Casimir inequalities for the spin-(1, ½, 1) Heisenberg double comb

Each cell n ∈ ℤ has spins aₙ, bₙ and cₙ of lengths 1, ½ and 1 (ħ = 1), and

H = Σₙ [−bₙ·bₙ₊₁ + 2 (aₙ·bₙ + bₙ·cₙ)].

Bound the ground-state energy per cell, e, in exact rationals by adding angular momenta.

Bounds and percentage ranges are rounded outwards (lower ends down, upper ends up), but a fraction's decimal after ≈ is rounded to the nearest. The gap and percentages come from the printed bounds.

Averaged over n, let x = ⟨bₙ·bₙ₊₁⟩ and y = ⟨aₙ·bₙ + bₙ·cₙ⟩/2, so that e = −x + 4y. A block here is two groups of spins, with one coupling inside each and one between them. The pairs in a group of total length A add up to [A(A + 1) − Σs(s + 1)]/2, and groups of lengths A ≥ B have a scalar product in [−B(A + 1), AB]. A block's lowest level, averaged over its images under the lattice's symmetries, is a linear inequality on the means, and a linear program combines these.

Single bonds give x ≤ 1/4 and y ≥ −1, so e ≥ −1/4 − 4 = −17/4 = −4.25.

Blocks of three spins:
- b₁·(a₁ + c₁) ≥ −½×(2 + 1), so y ≥ −3/4 (the last optimum had −1).
Then e = −x + 4y ≥ −1/4 − 3 = −13/4 = −3.25. An optimal point is x = 1/4, y = −3/4. Such blocks of four, five or six gain nothing in x and y alone.

All two-group blocks of up to six among seven consecutive spins (ordered a₁, b₁, c₁, a₂, …), with 10 unknowns, stay at −13/4.

From above, take products of blocks in which two groups at full length are coupled to their least total spin. The projection theorem gives the moments, and a bond between blocks has their product. Periods of 1, 2 and 3 cells were searched.
- Single spins, repeated every cell: point a₁, c₁ up and b₁ down. Then x = 1/4 and y = −1/2, so e ≤ −9/4 = −2.25.
- Pairs, repeated every cell: couple c₁ with b₁ to total spin ½, pointing up, so that ⟨b₁·c₁⟩ = −1, ⟨cᶻ₁⟩ = 2/3 and ⟨bᶻ₁⟩ = −1/6; point a₁ up. Then x = 1/36 and y = (−1/6 − 1)/2 = −7/12, so e ≤ −85/36 ≈ −2.3611.
- Up to five spins, repeated every cell: couple a₁ + c₁ (spin 2) with b₁ to total spin 3/2, pointing up, so that, for example, ⟨a₁·b₁⟩ = −3/4, ⟨aᶻ₁⟩ = 9/10 and ⟨bᶻ₁⟩ = −3/10. Then x = 9/100 and y = −3/4, so e ≤ −309/100 = −3.09.

Numerically, locally translation-invariant density matrices on 8 spins certify e ≥ −3.1167 (0.6 s for the best cluster tried), and a matrix-product state of bond dimension 32 certifies e ≤ −3.1135 (2 s). The gap between the rational bounds −13/4 and −309/100 is 0.160, about 5.1% of |e| ≈ 3.1135. By the numerical bounds, the rational lower bound's own error is 83 to 86% of that gap.

The matrix-product state has x = 0.134 and y = −0.745 (uncertified). Its excess over −13/4 is the sum of each inequality's slack times its multiplier:

inequality | slack | multiplier | product
x ≤ 1/4 | 0.116 | 1 | 0.116
y ≥ −3/4 | 0.005 | 4 | 0.020

These products, from the rounded means, add up to 0.136.